Stability against breakup of a biexciton with hole masses 10 and 1 and electron masses 2 and 1 in a plane

Four point charges move in a continuous plane, with H = Σ pᵢ²/2mᵢ + Σᵢ<ⱼ qᵢqⱼ/rᵢⱼ and ħ = 1. Particles 1 to 4 have charges +1, −1, +1, −1 and masses 10, 2, 1, 1. E is the bottom of the spectrum, at zero total momentum. Labels such as 12 name groups of particles. Is there a bound state, and by how much?

All bounds are rounded outwards (lower ones down, upper ones up), with T and the required −V rounded up. Percentages come from the printed numbers and, except the first trial function's, are rounded down.

By the HVZ theorem the continuum starts at the lowest breakup into two fragments. A trial energy proves binding only against lower bounds on those. A fragment with no attraction counts as 0, and a pair with attraction −g/r and ν = 1/mᵢ + 1/mⱼ has −2g²/ν. Triples are bounded below by a verified local energy (Barta) or by their pairs. Upper bounds come from Gaussians or from their own breakups. Rounded outwards:
12: g = 1, ν = 0.6, energy [−3.3334, −3.3333]
14: g = 1, ν = 1.1, energy [−1.8182, −1.8181]
23: g = 1, ν = 1.5, energy [−1.3334, −1.3333]
34: g = 1, ν = 2, energy −1
123: [−3.3468, −3.3333], not shown to be below its pair 12
124: [−3.3463, −3.3352], at least 0.053% below its pair 12
134: [−1.8330, −1.8255], at least 0.40% below its pair 14
234: [−1.3772, −1.3697], at least 2.7% below its pair 23

The breakups are:
fragments | their charges | energy
12 + 34 | 0, 0 | [−4.3334, −4.3333]
124 + 3 | −1, +1 | [−3.3463, −3.3352]
123 + 4 | +1, −1 | [−3.3468, −3.3333]
14 + 23 | 0, 0 | [−3.1516, −3.1514]
134 + 2 | +1, −1 | [−1.8330, −1.8255]
234 + 1 | −1, +1 | [−1.3772, −1.3697]
13 + 24 | +2, −2 | 0
The lowest is 12 + 34.

A first trial function is exp(−Σ aᵢⱼrᵢⱼ²), with a₁₂ = 4.4, a₁₄ = 0.0087, a₂₃ = 0.0047, a₃₄ = 0.39 and the rest zero. Its kinetic energy is Σaν ≈ (4.4 × 0.6 + 0.0087 × 1.1 + 0.0047 × 1.5 + 0.39 × 2) ≈ 3.44. Each ⟨1/r⟩ is √(2π/Ω), where Ω is the pair's resistance in a network of conductances aᵢⱼ: Ω₁₂ = 0.2271, Ω₁₃ = 75.73, Ω₁₄ = 74.97, Ω₂₃ = 75.79, Ω₂₄ = 75.04, Ω₃₄ = 2.544. The potential energy is −5.260 + 0.2880 − 0.2895 − 0.2879 + 0.2894 − 1.572 ≈ −6.83. The total, about −3.39, is 22% short of −4.3334.

Sums of such Gaussians, with every aᵢⱼ locally optimized as a random search adds terms, under a growing cap on their widths, give in ball arithmetic the upper bounds U. Margins are relative, and rounded down.
Gaussians | U | margin below −4.3334 | seconds
1 | −3.39 | −21.8% | 0.03
3 | −4.09 | −5.62% | 0.1
8 | −4.30 | −0.771% | 0.3
20 | −4.3412 | 0.179% | 0.7
60 | −4.3838 | 1.16% | 1.6
200 | −4.3883 | 1.26% | 6.3

U first passes −4.3334 with 20 Gaussians. The system is bound, by at least 0.0549. A separate splitting of H into triples gives E ≥ −4.887, so the binding energy is at most 0.554.

In the last trial state (⟨1/r⟩ is rounded so as to raise the energy, and ⟨r⟩ is uncertified):
pairs | qᵢqⱼ | ⟨1/r⟩ | ⟨r⟩ | ⟨r⟩ of the pair alone
12 | −1 | 6.3380 | 0.326 | 0.300
13 | +1 | 1.0526 | 1.71 | –
14 | −1 | 1.4078 | 1.64 | 0.550
23 | −1 | 1.2161 | 1.70 | 0.750
24 | +1 | 1.1064 | 1.69 | –
34 | −1 | 1.9735 | 0.997 | 1.00
Its potential energy is thus V ≤ −8.7764, and its kinetic energy is found to be T ≤ 5.3840/m₁ + 5.1690/m₂ + 0.59176/m₃ + 0.67373/m₄. For other masses the same state, best dilated, gives E ≤ −V²/(4T). That proves binding if it's below each breakup whose fragments don't have opposite charges, since a 1/r tail binds any that do. For example:
change | T | E ≤ | those breakups ≥ | verdict
m₁ × 0.8 | 4.5230 | −4.257 | −4.200 (12 + 34) | bound
m₁ × 1.25 | 4.2808 | −4.498 | −4.449 (12 + 34) | bound
m₂ × 0.8 | 5.0346 | −3.824 | −3.759 (12 + 34) | bound
m₂ × 1.25 | 3.8715 | −4.973 | −5.000 (12 + 34) | undecided
m₃ × 0.8 | 4.5364 | −4.244 | −4.223 (12 + 34) | bound
m₃ × 1.25 | 4.2701 | −4.509 | −4.445 (12 + 34) | bound
m₄ × 0.8 | 4.5569 | −4.225 | −4.223 (12 + 34) | bound
m₄ × 1.25 | 4.2537 | −4.526 | −4.445 (12 + 34) | bound
At the original masses it's enough that −V ≥ 8.7217 > √(4 × 4.3884 × 4.3334). The repulsions add up to at most 2.159 and can only raise thresholds, so they could all be 2.5% stronger.